Bosons with attraction between neighbours on the zigzag chain at filling 1

Each site of the infinite zigzag chain (short bonds join i to i + 1, and long bonds i to i + 2) holds any number of bosons, n = b†b. A site has 2 short bonds and 2 long bonds.
H = −Σ_short K_ij − ¼ Σ_long K_ij − (3/2) Σ_short n_i n_j − (3/8) Σ_long n_i n_j + Σ u_i, with K_ij = b_i†b_j + h.c. and u = 8n(n − 1).
Bound e, the lowest energy per site at mean density ⟨n⟩ = 1.

Bounds and percentage ranges are rounded outwards (lower ends down, upper ends up). Gaps and other percentages come from the printed numbers.

Anderson's bound writes H as a sum of overlapping cluster Hamiltonians h, each at least its lowest level. Single bonds need no chemical potential here. Each h conserves N = Σ n, so small N can be diagonalized (levels at or near the minimum are rounded down, to certified floors). For the tail of large N, h is bounded by a sum of one-site floors, since ±K_ij ≤ n_i + n_j, and 2n_i n_j ≤ n_i² + n_j².
A short bond has h = −K₁₂ − (3/2)n₁n₂ + 0.4(u₁ + u₂). On |1, 1⟩, |2, 0⟩ (symmetrized) it is [−3/2, −2; −2, 6.4]. For N = 0…2 the lowest levels are 0, −1, −1.97748. For whole n the floor is 2.45n² − 4.2n ≥ 3n − 4.75 on each end, so h ≥ 3N − 9.5, which is at least −0.5 from N = 3 on.
A long bond has 1/4 times the h of a short bond.
So e ≥ −1.97748 − 0.49437 ≥ −2.4719.

For the star of bonds around a site, let h be 0.77u − 3.71n at the centre, plus the mean of 0.2u + 0.48n − K − 1.5n n_centre over its 2 short neighbours, plus the mean of 0.03u + 0.38n − 0.25K − 0.375n n_centre over its 2 long neighbours. For N = 0…7 the lowest levels are 0, −3.8403, −4.5125, −5.0147, −5.03454, −5.0322, −4.8283, −4.5824, and none is below −4.1673 from there to N = 18. For whole n the floor is 5.2225n² − 11.12n ≥ 0.3n − 6.1975 on the centre, 0.425n² − 1.06n ≥ 0.3n − 1.02 on each of 2 tips and 0.02625n² − 0.055n ≥ 0.3n − 1.19875 on each of 2 tips, so h ≥ 0.3N − 10.635, which is at least −4.935 from N = 19 on. The stars add up to H with u replaced by u − 2.85n, so e ≥ 2.85 − 5.03454 ≥ −2.1846.

Trial states bound e from above. The best Gutzwiller product of one-site states that was found has n = 1. On-site energy 0, neighbours' interaction −1.875 and hopping 0 give e ≤ −1.8750. Products of clusters of 2 sites, holding 1/2 of the short bonds, give −1.9878. A pair gas starts from n = 1 everywhere, with energy −1.875. Exciting a bond to (|2, 0⟩ + |0, 2⟩)/√2 costs Δ = 35/2 and 131/8, with matrix element τ = 2 and 1/2 on short and long bonds. Let ψ be the square root of a distribution that excites disjoint bonds with weight y² each, y = 0.11 and 0.029. As ψ ≥ 0 and no off-diagonal element of H is positive, other hops can be dropped, and a bond that is excited with probability w adds at most w(Δ − 2τ/y). The monomer–dimer recursion gives w ≥ 0.01164 and 0.0008001. With 1 and 1 bonds per site that adds at most −0.2340, so e ≤ −2.1090. Matrix-product states of bond dimension 2, 4, 8 and 12 give −2.0329, −2.1511, −2.1518 and −2.1518.

In the table, a cluster's bonds first have equal weights within a class, each with its share of its ends. Then each u, n, K_ij and n_i n_j gets its own weight. The chemical potential is optimized for every entry. Sectors up to the listed N (lower for a row's smaller clusters) are certified one by one, on symmetric states, which hold the lowest level by Perron–Frobenius. A double star is a bond and every bond that touches it. A star's rim is the bonds among its tips. 'With all neighbours' adds every adjacent site, and all bonds among them. An asterisk means that the tail's floor is reached, so a higher N could do better. Gaps from the reweighted bounds to −2.1518 are relative to T = 0.588, the size of the hopping energy in the matrix-product state.
clusters | sites | N ≤ | states in the largest sector | e ≥ (equal) | e ≥ (reweighted) | gap | seconds
bonds | 2, 2 | 24 | 13 | −2.4719 | −2.4719 | 54% | 0.2
triangles | 3 | 6 | 16 | −2.2927 | −2.2866 | 23% | 0.09
two triangles on one bond | 4 | 8 | 85 | −2.2294 | −2.2028 | 8.7% | 0.2
stars | 5 | 19 | 2640 | −2.2273 | −2.1821* | 5.2% | 3
stars with their rims | 5 | 11 | 693 | −2.2055 | −2.1713* | 3.3% | 1
6 consecutive sites | 6 | 17 | 13167 | −2.1937 | −2.1609 | 1.5% | 7
double stars | 6, 7 | 19 | 88660 | −2.1990 | −2.1569* | 0.87% | 77
triangles with all neighbours | 7 | 19 | 88660 | −2.1863 | −2.1563* | 0.77% | 81
bonds with all neighbours | 6, 7 | 19 | 88660 | −2.1896 | −2.1565* | 0.80% | 110
8 consecutive sites | 8 | 17 | 173052 | −2.1812 | −2.1556* | 0.65% | 160

For the 8 consecutive sites, leaving the weights of n, of u or of the bonds unoptimized gives −2.1601, −2.1762 or −2.1738. With all weights free, also making equivalent sites agree on every P(n) up to n = 4 is inconclusive, as that search ended with a weaker bound. Thus −2.1556 ≤ e ≤ −2.1518, and the Gutzwiller bound is too high by 47% to 48% of T.

With the hopping scaled by s, using reweighted stars with their rims:
s | e ≥ | Gutzwiller e ≤ | its largest |⟨b⟩|
1/4 | −1.8910 | −1.8750 | 0
1/2 | −1.9418 | −1.8750 | 0
3/4 | −2.0330 | −1.8750 | 0
5/4 | −2.3628 | −1.9133 | 0.44
3/2 | −2.6112 | −2.1007 | 0.63
2 | −3.2717 | −2.7409 | 0.78
As e is concave in s, the true hopping energy at s = 1 is at least (−2.3628 + 2.1518)/0.25 = −0.844 and at most (−2.1518 + 2.033)/0.25 = −0.4752.